Certifying the spin gap of tetravinylethylene in the Hubbard model

The molecule is C₁₀H₁₂, with the SMILES C=CC(C=C)=C(C=C)C=C. Its 10 carbons, numbered in that order, have one π orbital each, and the nine bonds are 1–2–3–4–5, 6–7–8, 9–10, 3–6 and 6–9. The Hamiltonian is H = −t Σ hᵢⱼ + U Σ nᵢ↑nᵢ↓, where hᵢⱼ = Σσ (c†ᵢσ cⱼσ + h.c.) hops along a bond. Here t = 1 and U = 1.5, so energies are in units of t.

For 10 π electrons in this finite lattice model, E(S) is the lowest energy with total spin S. Which spin lies lowest, and by how much?

Bounds are rounded outwards (lower ones down, upper ones up). Gaps and percentages come from the rounded numbers.

The Hückel levels are ±2.170, ±1.481, ±1 (twice) and ±0.311, so 10 free electrons close a shell below a gap of 0.622. Atom by atom, the frontier orbitals are (0.41, 0.13, −0.37, 0.13, 0.41, −0.37, 0.13, 0.41, 0.13, 0.41) at −0.311 and (0.41, −0.13, −0.37, −0.13, 0.41, 0.37, 0.13, −0.41, 0.13, −0.41) at 0.311. Atoms 1, 3, 5, 7 and 9 form one sublattice, against five in the other, so Lieb's theorem gives S = 0, but not the size of the gap. The table has the first four of the six possible spins.

S | multiplets | free electrons | E(S) ≤ (Lanczos vector)
0 | 19,404 | −11.92 | −8.690
1 | 29,700 | −11.30 | −8.233
2 | 12,375 | −9.30 | −6.805
3 | 1,925 | −7.30 | −5.340

The trial states suggest Δ = E(1) − E(0) ≈ 0.457, but a positive lower bound on Δ needs a lower bound on E(1) above −8.690. We minimize ⟨H⟩ over moments for which ⟨A†B⟩ is a positive semidefinite matrix, and verify the dual solution in interval arithmetic. The sector enters as ⟨A†Z⟩ = 0 for Z = Σnᵢ − 10 and the total Sᶻ − S and S⁺, which annihilate a multiplet's top state. Moments are averaged over particle–hole conjugation and the eight permutations of the atoms that preserve H. Rung 0 draws A and B from 1, cᵢσ, nᵢ, nᵢ↑nᵢ↓, cᵢ↑cᵢ↓ and the spins Sᵢ, and each later rung adds a family, all together with adjoints, spin-rotated images and i ↔ j.

rung | added | moments | seconds | E(0) ≥ | E(1) ≥ | Δ ≥ | Δ ≤
0 | – | 58 and 97 | 0.2 | −11.925 | −11.303 | −2.613 | 3.692
1 | nᵢ↓cᵢ↑ on the 10 atoms | 73 and 128 | 0.2 | −8.957 | −8.488 | 0.202 | 0.724
2 | Sᶻᵢcⱼ↑ + S⁻ᵢcⱼ↓ on the 9 bonds | 115 and 219 | 0.4 | −8.798 | −8.330 | 0.360 | 0.565
3 | Sᶻᵢcₖ↑ + S⁻ᵢcₖ↓ on the 10 pairs i, k two bonds apart | 189 and 374 | 0.8 | −8.745 | −8.306 | 0.384 | 0.512
4 | c†c and cc on all 45 pairs (the D, Q and G conditions) | 400 and 911 | 6.9 | −8.720 | −8.262 | 0.428 | 0.487
5 | nᵢcⱼ↑ on the 9 bonds | 463 and 1049 | 7.7 | −8.718 | −8.257 | 0.433 | 0.485
6 | c†ⱼ↓cᵢ↑cᵢ↓ on the 9 bonds | 544 and 1223 | 9.3 | −8.705 | −8.249 | 0.441 | 0.472
7 | the spin-½ parts of c†cc, one factor per atom, on the 10 connected triples | 840 and 1871 | 28 | −8.697 | −8.242 | 0.448 | 0.464

Rung 1 is the first to prove Δ > 0, and the last bracket is 3.5% as wide as the expected gap. For the other spins, rung 1 without the condition on S⁺ gives E(S) ≥ −7.220 for all S ≥ 2. So the ground state is a singlet, and these bounds put every other spin at least 0.448 higher. The differences of each rung's two lower bounds, 0.469, 0.468, 0.439, 0.458, 0.461, 0.456 and 0.455 from rung 1 on, are only estimates. At rung 7, a rotation-invariant mixture with only ⟨S²⟩ ≥ 2 has 840 moments and gives E(1) ≥ −8.416, a loss of 0.174. Keeping Sᶻ = 1 but dropping the condition on S⁺ gives −8.242, with no loss at these digits.

Some uncertified moments at rung 7, beside the symmetry-averaged trial states', are:

moment | S = 0, optimum | S = 0, trial | S = 1, optimum | S = 1, trial
⟨Sᶻ₁⟩ | 0.000 | 0.000 | 0.199 | 0.200
⟨Sᶻ₂⟩ | 0.000 | 0.000 | −0.024 | −0.026
⟨Sᶻ₃⟩ | 0.000 | 0.000 | 0.150 | 0.152
⟨h₁₂⟩ | 1.666 | 1.672 | 1.459 | 1.464
⟨h₂₃⟩ | 0.876 | 0.871 | 1.076 | 1.077
⟨h₃₆⟩ | 1.242 | 1.248 | 0.679 | 0.668
electrons per orbital at −1.000 | 1.943 | 1.944 | 1.930 | 1.934
electrons per orbital at −0.311 | 1.876 | 1.886 | 1.026 | 1.017
electrons per orbital at 0.311 | 0.124 | 0.114 | 0.974 | 0.983
electrons per orbital at 1.000 | 0.057 | 0.056 | 0.070 | 0.066

For other values of U the first rungs give these lower bounds on Δ.

U | E(0) ≤ | E(1) ≤ | difference | rung 1 | rung 2 | rung 3 | rung 4 | rung 5 | rung 6 | rung 7
1 | −9.654 | −9.152 | 0.502 | 0.367 | 0.449 | 0.463 | 0.489 | 0.491 | 0.496 | 0.498
2 | −7.834 | −7.417 | 0.417 | 0.042 | 0.277 | 0.311 | 0.366 | 0.373 | 0.386 | 0.400
4 | −5.355 | −5.061 | 0.294 | −0.376 | 0.043 | 0.127 | 0.166 | 0.181 | 0.207 | 0.242
8 | −3.064 | −2.894 | 0.170 | −0.495 | −0.082 | 0.045 | 0.054 | 0.067 | 0.090 | 0.116
16 | −1.597 | −1.508 | 0.089 | −0.339 | −0.075 | 0.030 | 0.033 | 0.036 | 0.043 | 0.055